An electron in a layer with image forces, an electric field and a Neumann wall: local-energy bounds

In effective atomic units, H = −½ d²/dz² + 0.25/z + 5z acts in the 1D continuum region 0 < z < 1, with ψ = 0 at z = 0 and ∂ψ/∂z = 0 at z = 1. The 1/z term is the repulsion from an image charge. The electric force is 5, towards the left wall. Bound E, the lowest level, from both sides.

Bounds, including intermediate ones, are rounded outwards (lower ones down, upper ones up). Gaps and shortfalls come from the printed numbers.

Since 0.25/z + 5z ≥ 2.23, and the lowest level without it is at least 1.233, E ≥ 3.463.

Put z = x and write ψ = f(x). On 0 < x < 1,
  Hf = [−2x f″ + (1 + 20x²)f]/(4x).
The boundary conditions are f(0) = 0 and f′(1) = 0. If f > 0 inside, E lies between the extremes of the local energy e = Hf/f (Barta). For e to stay finite, f needs f″(0) = ½f′(0).

For f = a₀ + a₁x + a₂x² + a₃x³ that means a₀ = 0, a₁ − 4a₂ = 0 and a₁ + 2a₂ + 3a₃ = 0, so f = 4x + x² − 2x³ = x(4 + x − 2x²). Then e = (25 + 78x + 20x² − 40x³)/(16 + 4x − 8x²), which is least at x = 0 and greatest at x = 1, so 1.5625 ≤ E ≤ 83/12.

Degree 4 allows:
  f = x(4 + x − 6x² + 3x³) = 4x + x² − 6x³ + 3x⁴,
  f′ = 4 + 2x − 18x² + 12x³,
  f″ = 2 − 36x + 36x²,
  4x·Hf = 73x² + 2x³ + 23x⁴ − 120x⁵ + 60x⁶,
  e = (73 + 2x + 23x² − 120x³ + 60x⁴)/(16 + 4x − 24x² + 12x³).
Expand both polynomials in x^j(1 − x)^(4 − j):
j | numerator | denominator | ratio
0 | 73 | 16 | 4.56
1 | 294 | 68 | 4.32
2 | 467 | 84 | 5.56
3 | 224 | 40 | 5.60
4 | 38 | 8 | 4.75
The denominators are positive, so f has no other zero and e is a weighted mean of the ratios. Rows 1 and 3 prove 4.32 ≤ E ≤ 5.60. Subdivision sharpens that to 4.52 ≤ E ≤ 5.29, with e least near x = 0.07.

Degree 7 does better:
  f = x(44 + 11x − 74x² + 25x³ + 44x⁴ − 39x⁵ + 10x⁶) = 44x + 11x² − 74x³ + 25x⁴ + 44x⁵ − 39x⁶ + 10x⁷,
  f′ = 44 + 22x − 222x² + 100x³ + 220x⁴ − 234x⁵ + 70x⁶,
  f″ = 22 − 444x + 300x² + 880x³ − 1170x⁴ + 420x⁵,
  4x·Hf = 899x² + 206x³ − 1515x⁴ + 904x⁵ − 379x⁶ + 890x⁷ − 780x⁸ + 200x⁹,
  e = (899 + 206x − 1515x² + 904x³ − 379x⁴ + 890x⁵ − 780x⁶ + 200x⁷)/(176 + 44x − 296x² + 100x³ + 176x⁴ − 156x⁵ + 40x⁶).
Expand both polynomials in x^j(1 − x)^(7 − j):
j | numerator | denominator | ratio
0 | 899 | 176 | 5.1080
1 | 6499 | 1276 | 5.0933
2 | 18600 | 3664 | 5.0764
3 | 27884 | 5440 | 5.1257
4 | 23672 | 4656 | 5.0842
5 | 11996 | 2368 | 5.0659
6 | 3433 | 672 | 5.1086
7 | 425 | 84 | 5.0595
Rows 7 and 3, rounded outwards, prove 5.0595 ≤ E ≤ 5.1258. Subdivision sharpens that to 5.0595 ≤ E ≤ 5.1080, with e least at x = 1.

The next level is Δ ≈ 9.38 higher. Polynomials fitted to flatten e about a numerical solution's energy, checked exactly, give:
degree | lower | upper | gap/Δ | seconds
5 | 4.90 | 5.28 | 0.041 | 0.008
7 | 5.0836 | 5.0897 | 6.5e-4 | 0.01
9 | 5.08654 | 5.08696 | 4.5e-5 | 0.02
11 | 5.0867459 | 5.0867521 | 6.6e-7 | 0.02

At E ≈ 5.087 the eigenfunction's series begins x + 0.25x² − 1.67x³ + 0.552x⁴ + 0.991x⁵, and f/44 begins x + 0.25x² − 1.68x³ + 0.568x⁴ + x⁵. The printed f of degree 7 has ⟨z⟩ ≈ 0.6659, against 0.6662 for the eigenfunction (both uncertified). Its bounds are 0.0052 Δ apart, while its mean energy is only 5.5e-7 Δ above E (from unrounded values). The comparison bound falls short of the best upper bound by 0.17 Δ (potential's minimum).

Local-energy bounds on the same level as the outer wall moves:
outer wall's z | lower | upper
0.7 | 5.5557 | 5.5558
0.9 | 5.1010 | 5.1011
1 | 5.0867 | 5.0868
1.3 | 5.3504 | 5.3505
Enlarging the cavity from 1 to 1.3 raises the level, which couldn't happen with ψ = 0 on that wall.